The magnetization curve of the spin-½ Heisenberg ladder with decorated rungs

Each cell n ∈ ℤ has spins aₙ, bₙ and cₙ of length ½ (ħ = 1), and

H = H₀ − h Sᶻ_total, with H₀ = Σₙ [aₙ·aₙ₊₁ + cₙ·cₙ₊₁ − aₙ·bₙ − bₙ·cₙ].

Bound M, the ground state's Sᶻ per cell, for h ≥ 0.

Bounds on energies, M and h are rounded outwards (lower ones down, upper ones up). Widths come from the printed bounds.

Let e(h) be the ground-state energy per cell. At h = 1.4, the translates of

K = a₂·a₃ + c₁·c₂ − a₂·b₂ − b₂·c₂ − 0.525 aᶻ₂ − 0.875 aᶻ₃ − 1.4 bᶻ₂ − 0.875 cᶻ₁ − 0.525 cᶻ₂

add up to H. The lowest sectors of K begin at −1.222 for total Sᶻ = −½ (10 states), −2.327 for ½ (10), −2.249 for 3/2 (5) and −2.1 for 5/2 (1). So e(1.4) ≥ −2.327.

Below, L ≤ e comes in the same way from clusters of up to eleven spins, with optimized weights. These are separate certificates, which are not printed, and L(1.4) = −2.213 improves on the bound from K. A matrix-product state with ⟨H₀⟩ ≤ ε and magnetization m (both rounded safely) gives e ≤ U = ε − hm, rounded up. Reversing all spins shows that M ≥ 0 for h > 0. A ground state at h is a trial state at h′, so (h′ − h)M ≤ U(h) − L(h′), and the best h′ on each side gives the last column. A cluster certificate proves M = 1.5 for h > 1.687.

h | ε | m | U | L | proved M
0 | −1.2592 | 0 | −1.2592 | −1.34 | within ±0.45
0.2 | −1.2322 | 0.2565 | −1.2835 | −1.362 | 0 to 0.65
0.4 | −1.1622 | 0.4945 | −1.36 | −1.438 | 0.05 to 0.79
0.6 | −1.0857 | 0.6498 | −1.4755 | −1.541 | 0.28 to 0.90
0.8 | −1.0086 | 0.7605 | −1.617 | −1.679 | 0.44 to 1.00
1 | −0.9178 | 0.8614 | −1.7792 | −1.832 | 0.59 to 1.08
1.2 | −0.7976 | 0.9704 | −1.962 | −2.015 | 0.70 to 1.15
1.4 | −0.6202 | 1.1063 | −2.169 | −2.213 | 0.84 to 1.27
1.6 | −0.2997 | 1.3186 | −2.4094 | −2.422 | 0.98 to 1.46
1.8 | 0 | 1.5 | −2.7 | −2.7 | 1.5

The trial magnetization rises at every step of this grid until it saturates.

At h = 0.8, the rows 0.4 and 1.4 give (−1.438 + 1.617)/0.4 ≤ M ≤ (−1.617 + 2.213)/0.6. That interval depends on the cluster (a run of sites in the order a₁, b₁, c₁, a₂, …) as follows.

best of up to three clusters of each length, by the sum of both L | L(0.4) | L(1.4) | M(0.8) | width, as a part of saturation | time
c₁…a₃ | −1.866 | −2.327 | 0 to 1.19 | 79% | 0.03 s
a₁…c₂ | −1.822 | −2.322 | 0 to 1.18 | 79% | 0.04 s
a₁…a₃ | −1.642 | −2.285 | 0 to 1.12 | 75% | 0.07 s
c₁…a₄ | −1.493 | −2.249 | 0.31 to 1.06 | 50% | 0.1 s
a₁…c₃ | −1.481 | −2.247 | 0.34 to 1.05 | 47% | 0.4 s
a₁…a₄ | −1.454 | −2.23 | 0.40 to 1.03 | 42% | 0.9 s
first table (up to 11 spins) | −1.438 | −2.213 | 0.44 to 1.00 | 37% | 1 s

The rounded table can't prove an exactly flat plateau, but it limits how wide one can be. A state of magnetization M has ⟨H₀⟩ ≥ L + hM for every row of the first table. To be a ground state it must lie at or below every trial energy, which is possible only between the fields listed here for chosen values of M.

M | ⟨H₀⟩ ≥ | lowest h | highest h
0 | −1.34 | 0 | (−1.1622 + 1.34)/0.4945 ≤ 0.36
1/2 | −1.238 | (−1.238 + 1.2592)/0.5 ≥ 0.04 | (−1.0086 + 1.238)/(0.7605 − 0.5) ≤ 0.89
1 | −0.813 | (−0.813 + 1.0086)/(1 − 0.7605) ≥ 0.81 | (−0.2997 + 0.813)/(1.3186 − 1) ≤ 1.62